Error bounds on the occupation of π₅ in 3-fluorofuran

3-Fluorofuran, C₄H₃FO, is the planar ring O–CH–C(F)–CH–CH, numbered 1 to 5 in that order, with F6 on C3. The ring atoms lie on a circle in the yz plane, with z pointing from its centre to O1 and numbers increasing from +z towards +y, and outside bonds are radial. It has O1–C2 = 1.35, C2–C3 = 1.37, C3–C4 = 1.42, C4–C5 = 1.38, C5–O1 = 1.34, C3–F6 = 1.33 and C–H = 1.09 Å. Ĥ is the Coulomb Hamiltonian of 8 π electrons (36 more are frozen) in 6 orbitals: π₁² π₂² π₃² π₄² of Hartree–Fock (RHF) in cc-pVDZ, and the 2 virtual π combinations closest to the STO-3G space. Its rounded integrals define a finite-basis problem, not the continuum one. Energies are in mEh, with totals counted from E(RHF) = −327.483 Eh. The Fock levels are π₁ −703 (76% on F6), π₂ −646 (59% on O1), π₃ −398 (39% on C4), π₄ −325 (40% on C2), π₅ 237 (34% on C5) and π₆ 341 (37% on C3). Percentages are uncertified weights of orbitals on atoms and, below, of vectors in excitations i → a of the RHF determinant (only the largest are listed).

ψ is the lowest of 105 ¹A′ states (in Cs), and A is the occupation of π₅, the number of electrons in that orbital. Operators are projected on these states. Atomic orbitals are the valence STO-3G functions, projected on the active orbitals and Löwdin-orthogonalized. Enclose ⟨A⟩ in ψ from the means E, a and standard deviations σ, Δ of Ĥ, A in trial states φ: the normalized Møller–Plesset wavefunctions through a given order. A sharp floor under the second level may be used. Bounds are rounded outwards. Widths are taken from the printed bounds; other table entries, intermediate steps and diagnostics use unrounded values.

As an exception, ratios quoted in the text come from the printed numbers. Bounds on sin θ are rounded up, and the worst-case cos θ down.

The one-electron matrix of A has the rounded eigenvalues 0 (×5), 1. Filling the unrounded ones from either end with 4 pairs gives A₋ = 0 ≤ A ≤ A₊ = 2. The determinant is an eigenstate of A, with Δ = 0, and its σ² = 203² is 23% π₃ π₄ → π₅ π₆, 17% π₄² → π₅² and 11% π₄² → π₆². The second ¹A′ level (40% π₃ → π₅), rounded down, is β = 263. A verified Cholesky factorization of Ĥ − β plus a rank-one term proves that only ψ lies below it (this step needs the whole matrix, and is not timed below).

Write ψ = φ cos θ + χ sin θ, with χ ⊥ φ. Any admixture of levels above β adds to the spread of φ's energy, so (Temple, Eckart) tan θ ≤ σ/(β − E), which for order 1 is 83.06/(263 + 40.5): at worst, sin θ = 0.2640 and cos θ = 0.9645. If B ⪰ 0 has mean b in φ, Cauchy–Schwarz gives ⟨B⟩ ≥ ⟨ψ|B|φ⟩²/b ≥ (b cos θ − Δ sin θ)²/b for a positive bracket (Weinhold). Here a = 0.026 and Δ = 0.2121. For B = A the bracket is 0.026×0.9645 − 0.2121×0.2640 = −0.031, which adds nothing to A₋. For B = 2 − A the bracket is 1.974×0.9645 − 0.2121×0.2640 = 1.848, so ⟨A⟩ ≤ 2 − 1.848²/1.974 < 0.28.

The same steps for each trial state, with the milliseconds taken to find it, give:
φ | dimension | ms | E | σ | a | Δ | sin θ ≤ | lower | upper
RHF | 1 | <0.1 | 0.0 | 203 | 0.000 | 0 | 0.612 | A₋ | 0.75
order 1 | 45 | <0.1 | −40.5 | 83.1 | 0.026 | 0.212 | 0.264 | A₋ | 0.28
order 2 | 105 | 0.1 | −47.7 | 39.9 | 0.050 | 0.288 | 0.128 | A₋ | 0.16
order 3 | 105 | 0.1 | −49.3 | 20.0 | 0.064 | 0.322 | 0.0640 | 0.029 | 0.114
order 4 | 105 | 0.2 | −49.7 | 10.0 | 0.071 | 0.338 | 0.0321 | 0.051 | 0.095
order 6 | 105 | 0.2 | −49.8 | 2.36 | 0.076 | 0.349 | 0.00753 | 0.070 | 0.082
order 8 | 105 | 0.3 | −49.8 | 0.483 | 0.0771 | 0.351 | 0.00155 | 0.0760 | 0.0783

The width at order 8 is 3.0% of 0.0773, the distance from RHF's 0 to the uncertified true 0.0773.

Diagonalization (uncertified) gives E₀ = −49.85 and ⟨A⟩ = 0.07727, and locates the slack. For some of the trial states, the table compares the bound on sin θ that an exact E₀ would allow with the true value, and then shows what the error χ is made of and how much it changes ⟨A⟩:
φ | E − E₀ | Eckart's √((E − E₀)/(β − E₀)) | true sin θ | χ | cosine of χ and (A − a)φ | linear term, sin 2θ ⟨χ, Aφ⟩ | ⟨A⟩ − a
order 1 | 9.4 | 0.18 | 0.12 | 89% doubles | 0.70 | 0.034 | 0.051
order 2 | 2.2 | 0.083 | 0.057 | 82% doubles | 0.70 | 0.023 | 0.027
order 3 | 0.52 | 0.041 | 0.028 | 75% doubles | 0.68 | 0.012 | 0.013
order 4 | 0.12 | 0.020 | 0.013 | 69% doubles | 0.64 | 0.0058 | 0.0061
order 6 | 0.0062 | 0.0045 | 0.0030 | 59% doubles | 0.54 | 0.0011 | 0.0011

At order 2, the bound on sin θ is 2.2 times the truth: it allows for an error only 313 above E₀, while the root-mean-square excitation is 705.

With order 8's sin θ ≤ 0.00155, other observables are bounded too:
observable | range | RHF | a | Δ | lower | upper
π population of O1, the number of electrons in its atomic orbital | [0, 2] | 1.7155 | 1.7174 | 0.470 | 1.7159 | 1.7189
dipole moment μ_z, Σqz over all charges q, about the centre of nuclear charge (in D) | [−23.6, 19.2] | 0.53 | 0.489 | 4.89 | 0.474 | 0.505